Where Temple's bound loses for ¹A′, ³A′ and ³A″ in He₂H³⁺ (isosceles triangle with apex angle 45°, R = 1.25 bohr)

Two electrons move in the continuum around fixed nuclei: He(1) and H are each a distance R from He(2), at an angle of 45°, where R = 1.25. In atomic units Ĥ = h₁ + h₂ + 1/r₁₂, with h = −∇²/2 − 2/r_He(1) − 2/r_He(2) − 1/r_H. Energies omit the nuclear repulsion, 2/0.9567 + 2/1.25 + 4/1.25 ≈ 6.891. The point group is Cs, with He(1) at (0.60, 0, 0), He(2) at (−0.59, −0.37, 0) and H at (−0.0105, 0.74, 0). In each of the sectors ¹A′ (totally symmetric), ³A′ and ³A″ (transforming like z), the levels are E₀ ≤ E₁ ≤ …, with each multiplet counted once. How is a trial function's residual spread over kinetic energy, and what does weighting it gain?

Bounds are rounded outwards (lower ones and ρ down, upper ones up), and gaps and percentages come from the printed numbers. Gaps, w and w·m are rounded up, and shares of ‖r‖² down.

Certified lower bounds on the levels of h include −5.017 (1a′), −3.609 (2a′), −2.673 (3a′), −2.316 (1a″), −1.884 (4a′), −1.379 (2a″) and −1.293 (3a″). Their sums bound the levels of Ĥ, as the repulsion is positive. Bazley's projection, 1/r₁₂ ≥ (Q r₁₂ Q)⁻¹ with Q spanned by the pairs of 23 orbitals, restores part of it:

sector | some low configurations without repulsion | Bazley's E₀ ≥ | Bazley's E₁ ≥
¹A′ | (1a′)² −10.034, 1a′ 2a′ −8.626, 1a′ 3a′ −7.690 | −8.964 | −7.469
³A′ | 1a′ 2a′ −8.626, 1a′ 3a′ −7.690, 1a′ 4a′ −6.901 | −7.901 | −6.999
³A″ | 1a′ 1a″ −7.333, 1a′ 2a″ −6.396, 1a′ 3a″ −6.310 | −6.684 | −5.947

For a normalized ψ of K symmetrized correlated Gaussians, λ = ⟨Ĥ⟩ is an upper bound and r = (Ĥ − λ)ψ is the residual. If λ < ρ ≤ E₁, then (Ĥ − E₀)(Ĥ − ρ) ≥ 0, which gives Temple's E₀ ≥ λ − ‖r‖²/(ρ − λ). Even with half its kinetic energy, h is certified to stay above −7.1. So with T the electrons' kinetic energy and any s > 0, Ĥ + c ≥ (T + s)/2 for c = 14.2 + s/2. Dividing the product by Ĥ + c discounts the residual's short wavelengths, and gives the weighted bound E₀ ≥ λ − μ(ρ + c)/(ρ − λ) for a certified μ ≥ 2⟨r|(T + s)⁻¹|r⟩. Both norms are rounded up far enough to cover the rounding of λ.

Both norms come from m(t) = ⟨r|exp(−tT)|r⟩, in which kinetic energies above about 1/t are damped: ‖r‖² = m(0), and μ must be at least 2∫exp(−st)m(t)dt over t > 0. That integrand is convex, so trapezoids overestimate it, and any μ ≥ Σ w·m will do. The weight w is exp(−st) times the lengths of the intervals beside t, with 2/s for the unbounded one. Each sector's first table has m for several bases, and that sum for the largest, all rounded up. Its second compares some smaller bases' gaps with their error, estimated by the height δ of their λ above the best one.

¹A′ has ρ = −7.469, s = 2 and c = 15.2:

t | m, K = 16 | m, K = 64 | m, K = 256 | w | w·m
0 | 3.91 | 0.823 | 0.146 | 5.00×10⁻⁶ | 7.30×10⁻⁷
5×10⁻⁶ | not computed | not computed | 0.0159 | 2.00×10⁻⁵ | 3.18×10⁻⁷
2×10⁻⁵ | not computed | not computed | 0.00655 | 9.50×10⁻⁵ | 6.23×10⁻⁷
0.0001 | not computed | 0.112 | 0.00187 | 0.000480 | 8.98×10⁻⁷
0.0005 | 1.33 | 0.0454 | 0.000621 | 0.00190 | 1.18×10⁻⁶
0.002 | 0.547 | 0.0174 | 0.000248 | 0.00947 | 2.35×10⁻⁶
0.01 | 0.184 | 0.00511 | 7.79×10⁻⁵ | 0.0471 | 3.67×10⁻⁶
0.05 | 0.0360 | 0.00118 | 1.41×10⁻⁵ | 0.172 | 2.43×10⁻⁶
0.2 | 0.00488 | 0.000145 | 1.75×10⁻⁶ | 0.637 | 1.12×10⁻⁶
1 | 0.000288 | 6.34×10⁻⁶ | 8.26×10⁻⁸ | 0.244 | 2.02×10⁻⁸

The sum is at most 1.34×10⁻⁵. With μ = 1.34×10⁻⁵ and λ = −8.9122748 the gap is 1.34×10⁻⁵·7.731/1.4432748 ≤ 0.0000718, against Temple's 0.146/1.4432748 ≤ 0.102. So E₀ ∈ [−8.9123466, −8.9122748].

K | λ | δ | ‖r‖² | μ | Temple gap/δ | weighted gap/δ
4 | −8.794 | 0.118 | 8.54 | 0.247 | 55 | 12
8 | −8.870 | 0.0423 | 5.89 | 0.0957 | 99 | 12
16 | −8.900 | 0.0123 | 3.91 | 0.0278 | 222 | 12
32 | −8.9098 | 0.00247 | 2.01 | 0.00603 | 565 | 13
64 | −8.91193 | 0.000345 | 0.823 | 0.000924 | 1653 | 14

³A′ has ρ = −6.999, s = 2 and c = 15.2:

t | m, K = 16 | m, K = 64 | m, K = 256 | w | w·m
0 | 4.04 | 0.987 | 0.167 | 5.00×10⁻⁶ | 8.35×10⁻⁷
5×10⁻⁶ | not computed | not computed | 0.0140 | 2.00×10⁻⁵ | 2.80×10⁻⁷
2×10⁻⁵ | not computed | not computed | 0.00551 | 9.50×10⁻⁵ | 5.24×10⁻⁷
0.0001 | not computed | 0.113 | 0.00156 | 0.000480 | 7.49×10⁻⁷
0.0005 | 1.14 | 0.0418 | 0.000574 | 0.00190 | 1.10×10⁻⁶
0.002 | 0.470 | 0.0151 | 0.000249 | 0.00947 | 2.36×10⁻⁶
0.01 | 0.178 | 0.00461 | 8.17×10⁻⁵ | 0.0471 | 3.85×10⁻⁶
0.05 | 0.0367 | 0.00105 | 1.53×10⁻⁵ | 0.172 | 2.64×10⁻⁶
0.2 | 0.00498 | 0.000125 | 1.92×10⁻⁶ | 0.637 | 1.23×10⁻⁶
1 | 0.000210 | 6.94×10⁻⁶ | 1.29×10⁻⁷ | 0.244 | 3.15×10⁻⁸

The sum is at most 1.36×10⁻⁵. With μ = 1.36×10⁻⁵ and λ = −7.887083 the gap is 1.36×10⁻⁵·8.201/0.888083 ≤ 0.000126, against Temple's 0.167/0.888083 ≤ 0.189. So E₀ ∈ [−7.887209, −7.887083].

K | λ | δ | ‖r‖² | μ | Temple gap/δ | weighted gap/δ
4 | −7.763 | 0.124 | 9.09 | 0.227 | 96 | 20
8 | −7.840 | 0.0471 | 6.96 | 0.0961 | 176 | 20
16 | −7.875 | 0.0121 | 4.04 | 0.0266 | 381 | 21
32 | −7.8849 | 0.00218 | 2.19 | 0.00533 | 1134 | 23
64 | −7.88676 | 0.000323 | 0.987 | 0.000853 | 3442 | 24

³A″ has ρ = −5.947, s = 5 and c = 16.7:

t | m, K = 16 | m, K = 64 | m, K = 256 | w | w·m
0 | 1.94 | 0.506 | 0.129 | 2.00×10⁻⁵ | 2.58×10⁻⁶
2×10⁻⁵ | not computed | not computed | 0.00818 | 0.000100 | 8.18×10⁻⁷
0.0001 | not computed | 0.0718 | 0.00289 | 0.000480 | 1.39×10⁻⁶
0.0005 | 0.601 | 0.0271 | 0.00121 | 0.00190 | 2.30×10⁻⁶
0.002 | 0.206 | 0.0106 | 0.000576 | 0.00941 | 5.43×10⁻⁶
0.01 | 0.0657 | 0.00374 | 0.000224 | 0.0457 | 1.03×10⁻⁵
0.05 | 0.0214 | 0.000923 | 5.75×10⁻⁵ | 0.148 | 8.51×10⁻⁶
0.2 | 0.00385 | 0.000152 | 9.02×10⁻⁶ | 0.203 | 1.84×10⁻⁶

The sum is at most 3.32×10⁻⁵. With μ = 3.32×10⁻⁵ and λ = −6.672296 the gap is 3.32×10⁻⁵·10.753/0.725296 ≤ 0.000493, against Temple's 0.129/0.725296 ≤ 0.178. So E₀ ∈ [−6.672789, −6.672296].

K | λ | δ | ‖r‖² | μ | Temple gap/δ | weighted gap/δ
1 | −6.285 | 0.387 | 4.54 | 0.393 | 35 | 32
2 | −6.443 | 0.229 | 4.82 | 0.241 | 42 | 23
4 | −6.589 | 0.0833 | 4.60 | 0.130 | 86 | 26
8 | −6.646 | 0.0263 | 3.11 | 0.0379 | 169 | 22
32 | −6.6709 | 0.00140 | 0.983 | 0.00251 | 970 | 27

At most 2.72 m(t) of ‖r‖² can lie at kinetic energies T < 1/t, so the rest lies higher. That share is shown for the largest basis, using a lower bound on its ‖r‖². The table also gives the factors by which the error and the two norms fall as K grows, and the enclosure's width relative to the ionization energy (the ion's ground energy, from a separate trial function, less this level's upper bound: −5.016 + 8.912 = 3.896 for ¹A′, −5.016 + 7.887 = 2.871 for ³A′, −5.016 + 6.672 = 1.656 for ³A″).

sector | share of ‖r‖² | K | δ falls by | μ by | ‖r‖² by | width | seconds for the largest basis
¹A′ | 1 − 2.72·0.0159/0.145 ≥ 70% at T > 200000 | 16 → 64 | 36 | 30 | 4.8 | 0.0018% | 27
³A′ | 1 − 2.72·0.0140/0.166 ≥ 77% at T > 200000 | 16 → 64 | 37 | 31 | 4.1 | 0.0044% | 27
³A″ | 1 − 2.72·0.00818/0.127 ≥ 82% at T > 50000 | 4 → 32 | 60 | 52 | 4.7 | 0.030% | 41